4 to 36 fermions held together by springs and a Gaussian core

N identical fermions move in the three-dimensional continuum at zero total momentum, with H = Σpᵢ²/2m + Σv(rᵢⱼ) over all pairs and v(r) = r² + 2 exp(−(r/0.5)²). Units are ħ = m = 1. They have two spin states. Bound the bottom E of the spectrum when these hold 2 + 2, 4 + 3 or 18 + 18 particles.

Bounds are rounded outwards (lower ones down, upper ones up), with each boson energy in the summary rounded up. Gaps come from the printed numbers.

Pairs. At zero total momentum H is the sum over pairs of ap² + v with a = 2/N (Hall–Post), so an even pair is above that operator's lowest even level, and an odd pair above its lowest odd one. Even pairs outnumber odd ones by at most Σ(column − row) over the Young diagram whose columns are the spin populations.
Stars. H is also half the sum, over each choice of a central particle, of the others moving independently around it in ap² + v with a = 1/(N − 1) (Lévy-Leblond). They must fill its levels by Pauli's rule. Let Fₙ be the sum of the lowest n states; labels such as 1p count the levels within a partial wave. A spin state with n particles then contributes [(N − n)Fₙ + nFₙ₋₁]/2.
Upper bounds come from determinants of oscillator orbitals, the lowest being exp(−r²/2s), filled in the order x, y, z, xx, xy, xz, yy, …. With Q quanta, their internal kinetic energy is (Q + (3/2)(N − 1))/2s, and their potential energy is a sum of Talmi integrals Iₖ, the means of v in the densities r²ᵏ exp(−r²/2s). As v is convex in r², any tangent α + λr² lies below it, and that solvable problem bounds E from the same side (envelope theory).

N = 2 + 2. At a = 1/2 the even and odd levels are at least 2.357 and 3.600. The diagram gives 0, so at least 3 of the 6 pairs are odd, and E ≥ 3 × 2.357 + 3 × 3.600 ≥ 17.87. At a = 1/3 the lowest states are at or above 2.016 (1s) and 2.978 (1p ×3), so E ≥ 2 F₂ + 2 F₁ = 2 × 4.994 + 2 × 2.016 ≥ 14.02. The determinant has Q = 2 and ⟨H⟩ = 3.25/s + (11/4)I₀ + (5/2)I₁ + (3/4)I₂. At s = 0.375, I₀, I₁, … ≈ 1.3750, 1.9375, 2.6406, so ⟨H⟩ ≈ 8.67 + 10.61 and E ≤ 19.28. The tangent at r = 1.24 has α ≈ 0.030498 and λ ≈ 0.98294, so E ≥ 6α + 6.5√(8λ) ≥ 18.41.

N = 4 + 3. At a = 2/7 the even and odd levels are at least 1.907 and 2.775. The diagram gives −6, so on average at least 13.5 of the 21 pairs are odd, and E ≥ 7.5 × 1.907 + 13.5 × 2.775 ≥ 51.76. At a = 1/6 the lowest states are at or above 1.599 (1s) and 2.193 (1p ×3), so E ≥ 1.5 F₄ + 4 F₃ + 1.5 F₂ = 1.5 × 8.178 + 4 × 5.985 + 1.5 × 3.792 ≥ 41.89. The determinant has Q = 5 and ⟨H⟩ = 7/s + 6I₀ + (25/2)I₁ + (5/2)I₂. At s = 0.291, I₀, I₁, … ≈ 1.2024, 1.5540, 2.0667, so ⟨H⟩ ≈ 24.055 + 31.806 and E ≤ 55.87. The tangent at r = 1.13 has α ≈ 0.07391 and λ ≈ 0.9516, so E ≥ 21α + 14√(14λ) ≥ 52.65.

N = 18 + 18. At a = 1/18 the even and odd levels are at least 1.224 and 1.465. The diagram gives −288, so at least 459 of the 630 pairs are odd, and E ≥ 171 × 1.224 + 459 × 1.465 ≥ 881.7. At a = 1/35 the lowest states are at or above 1.095 (1s), 1.222 (1p ×3), 1.424 (1d ×5), 1.674 (1f ×7), 1.719 (2s) and 1.893 (2p ×3), so E ≥ 18 F₁₈ + 18 F₁₇ = 18 × 27.211 + 18 × 25.318 ≥ 945.5. The determinant has Q = 78 and ⟨H⟩ = 65.25/s + ⟨V⟩. At s = 0.139, ⟨H⟩ ≈ 469.4 + 799.5 and E ≤ 1268.9. The tangent at r = 0.983 has α ≈ 0.20394 and λ ≈ 0.83232, so E ≥ 630α + 130.5√(72λ) ≥ 1138.7.

Summary. The first bound puts every pair in the even level. The gap is between the best lower bound and the upper one, relative to the trial state's kinetic energy.
N | no Pauli rule | parity | stars | envelope | upper bound | gap
2 + 2 | 14.14 | 17.87 | 14.02 | 18.41 | 19.28 | 10% (envelope)
4 + 3 | 40.04 | 51.76 | 41.89 | 52.65 | 55.87 | 13% (envelope)
18 + 18 | 771.1 | 881.7 | 945.5 | 1138.7 | 1268.9 | 28% (envelope)
Subtracting the energy of a Gaussian state of as many bosons proves that antisymmetry costs at least 18.41 − 14.22 = 4.19 for N = 4, 52.65 − 40.48 = 12.17 for N = 7 and 1138.7 − 809.1 = 329.6 for N = 36.